Casimir bounds for V₇ as a 7-site fragment of the face-centred cubic lattice

Sites 1, 5, 6 are V⁴⁺ (s = 1/2); sites 2, 3, 4, 7 are V³⁺ (s = 1). H = Σ J Sᵢ·Sⱼ over 10 bonds (model values, cm⁻¹):
J = 20 on 1–2, 1–3, 1–7, 2–4, 2–7, 3–4, 3–7, 4–5, 4–6, 4–7
Bound E₀, the lowest of its 648 energies, by splitting H into solvable pieces.

Bounds are rounded outwards (lower ones down, upper ones up). Gaps, the slack and its shares come from the printed numbers.

If H is a sum of pieces, E₀ is at least the sum of their lowest eigenvalues. S(A) sums the spins on the sites A, so S(A)² = Σ s(s+1) + 2Σ Sᵢ·Sⱼ. Two such spins of sizes a and b, coupled to c (written a ⊗ b → c), have S(A)·S(B) = [c(c+1) − a(a+1) − b(b+1)]/2. Images are under the 4 symmetries generated by (2 3) and (5 6).

Minimizing each bond, E₀ ≥ −5×20×(1/2)×(1 + 1) − 5×20×1×(1 + 1) = −300. That would need S₄·S(2,3,5,6,7) = −3×2 − 2×1 = −8, below its minimum −5.

A star is a site with some of its neighbours. A linear program shares the couplings among stars:
  20 S₄·S(2,3,5,6,7) ≥ −20×1×(4 + 1) = −100
  20 S₁·S(2,3,7) ≥ −20×(1/2)×(3 + 1) = −40
  20 S₇·S(2,3) ≥ −20×1×(2 + 1) = −60
So E₀ ≥ −100 − 40 − 60 = −200. No weights do better: ⟨Sᵢ·Sⱼ⟩ = −0.75 on 1–2, 1–3; −0.5 on 1–7; −1 on 2–4, 3–4, 4–5, 4–6, 4–7; −1.5 on 2–7, 3–7 obeys all such inequalities at this energy. But it makes S(1,2,7)² = 4.75 + 2×(−0.75 − 0.5 − 1.5) = −0.75, below its minimum 0.75.

Adding triangles:
  10 S₄·S(2,5,6) ≥ −10×1×(2 + 1) = −30; likewise S₄·S(3,5,6)
  10 S₁·S(2,3) ≥ −10×(1/2)×(2 + 1) = −15
  5 S(1,2,7)² ≥ 5×(1/2)×(3/2) = 3.75; likewise S(1,3,7)²
  5 S(2,4,7)² ≥ 0; likewise S(3,4,7)²
Pairs in several pieces get their full J: 2×10 = 20 on 1–2, 1–7, 2–4, 2–7, 4–5, 4–7 (and pairs equivalent by symmetry). Subtract the squares' s(s+1) terms, 50×2 + 10×0.75 = 107.5. So E₀ ≥ −2×30 − 15 + 2×3.75 − 107.5 = −175. Bicliques such as S(1,4)·S(2,3,7) gain nothing.

S(A)², S(B)² and S(A)·S(B) commute, so mixed pieces are solvable too, bonded or not:
  20 S₄·S(2,3,5,6,7) + (10/3) S(2,3,5,6,7)² is least at 1 ⊗ 3 → 2: 20×(−4) + (10/3)×12 = −40
  10 S(1,7)·S(2,3) + 10 S(1,7)² − 5 S(2,3)² is least at 3/2 ⊗ 2 → 1/2: 10×(−9/2) + 10×(15/4) − 5×6 = −75/2
  −(20/3) S₅·S(2,3,7) + (5/6) S(2,3,7)² is least at 1/2 ⊗ 2 → 5/2: −(20/3)×1 + (5/6)×6 = −5/3 [2 images]
  10 S₁·S(2,3) ≥ −10×(1/2)×(2 + 1) = −15
  −(20/3) S₅·S₆ ≥ −(20/3)×(1/2)×(1/2) = −5/3
Pairs in several pieces get their full J: 2×10 = 20 on 1–2; 20/3 + 2×5/3 − 10 = 0 on 2–3; 20/3 − 20/3 = 0 on 2–5, 5–6, 5–7; 10 + 20/3 + 2×5/3 = 20 on 2–7 (and pairs equivalent by symmetry). Subtract the squares' s(s+1) terms, 15×2 + (50/3)×(3/4) = 85/2. So E₀ ≥ −40 − 75/2 − 2×5/3 − 15 − 5/3 − 85/2 = −140.

Any state's mean energy bounds E₀ from above. A collinear state with 2, 3, 5, 6 down frustrates 1–7, 4–7 and gives −4×20 − 4×10 + 10 + 20 = −90. In a coupled state Sᵢ acts as gᵢS(A) (projection theorem), with g = 1 at first. Joining A to B adds the energy K times the product S(A)·S(B), where K = Σ J gᵢgⱼ over the bonds between them:
  Align S(1,7) to 3/2: g = 1/3 for s = 1/2 and 2/3 for s = 1, inner bonds 20×0.5 = 10.
  Align S(2,3) to 2: g = 1/2.
  Align S(5,6) to 1: g = 1/2.
  S(1,7) with S(2,3), 3/2 ⊗ 2 → 1/2: product (0.75 − 3.75 − 6)/2 = −4.5, K = 2×20×(1/3)×(1/2) + 2×20×(1/2)×(2/3) = 20, energy −90; g scales by (3.75 − 4.5)/0.75 = −1 and 2.
  S(1,2,3,7) with S(5,6), 1/2 ⊗ 1 → 3/2: product (3.75 − 0.75 − 2)/2 = 0.5, K = 0, energy 0; g scales by (0.75 + 0.5)/3.75 = 1/3 and 2/3.
  S(1,2,3,5,6,7) with S₄, 3/2 ⊗ 1 → 1/2: product (0.75 − 3.75 − 2)/2 = −2.5, K = 4×20×(1/3) + 20×(−2/9) = 200/9, energy −500/9.
So E₀ ≤ 10 − 90 − 500/9 = −1220/9, with S = 1/2.

method | certified E₀ | relative gap to −137.65
10 bonds | ≥ −300.00 | 118%
+ 49 stars | ≥ −200.00 | 45%
+ 4 triangles | ≥ −175.00 | 27%
+ 7 bicliques | ≥ −175.00 | 27%
6 pieces as above | ≥ −140.00 | 1.7%
SDP, ⟨O†O⟩ ≥ 0 for O linear in the spins (12 moments, <0.1 s) | ≥ −200.99 | 46%
SDP, O quadratic (84 moments, <0.1 s) | ≥ −137.93 | 0.20%
collinear | ≤ −90.00 | 35%
coupled | ≤ −135.55 | 1.5%
diagonalization (blocks ≤ 42, <0.1 s) | −137.66 to −137.65 | 0

Uncertified ⟨Sᵢ·Sⱼ⟩, averaged over images, in the ground state (coupled state in brackets): −0.711 (−0.750) on 1–2, 0.474 (0.500) on 1–7, −1.020 (−0.833) on 2–4, −1.500 (−1.500) on 2–7, −0.787 (−0.833) on 4–5, 0.680 (0.556) on 4–7. The last split's slack, −137.65 + 140 = 2.35, divides among its pieces by how far their means in that state (from unrounded correlations) exceed their minima:
piece | mean | minimum | share with images
10 S₁·S(2,3) | −14.21 | −15 | 34%
−(20/3) S₅·S(2,3,7) + (5/6) S(2,3,7)² | −1.29 | −5/3 | 32%
20 S₄·S(2,3,5,6,7) + (10/3) S(2,3,5,6,7)² | −39.47 | −40 | 23%
10 S(1,7)·S(2,3) + 10 S(1,7)² − 5 S(2,3)² | −37.24 | −37.5 | 11%
−(20/3) S₅·S₆ | −5/3 | −5/3 | 0%

Diagonalization finds S = 1/2 for the ground state. It puts other total spins, led by 3/2, above −128.99, so at least 8.66 cm⁻¹ higher.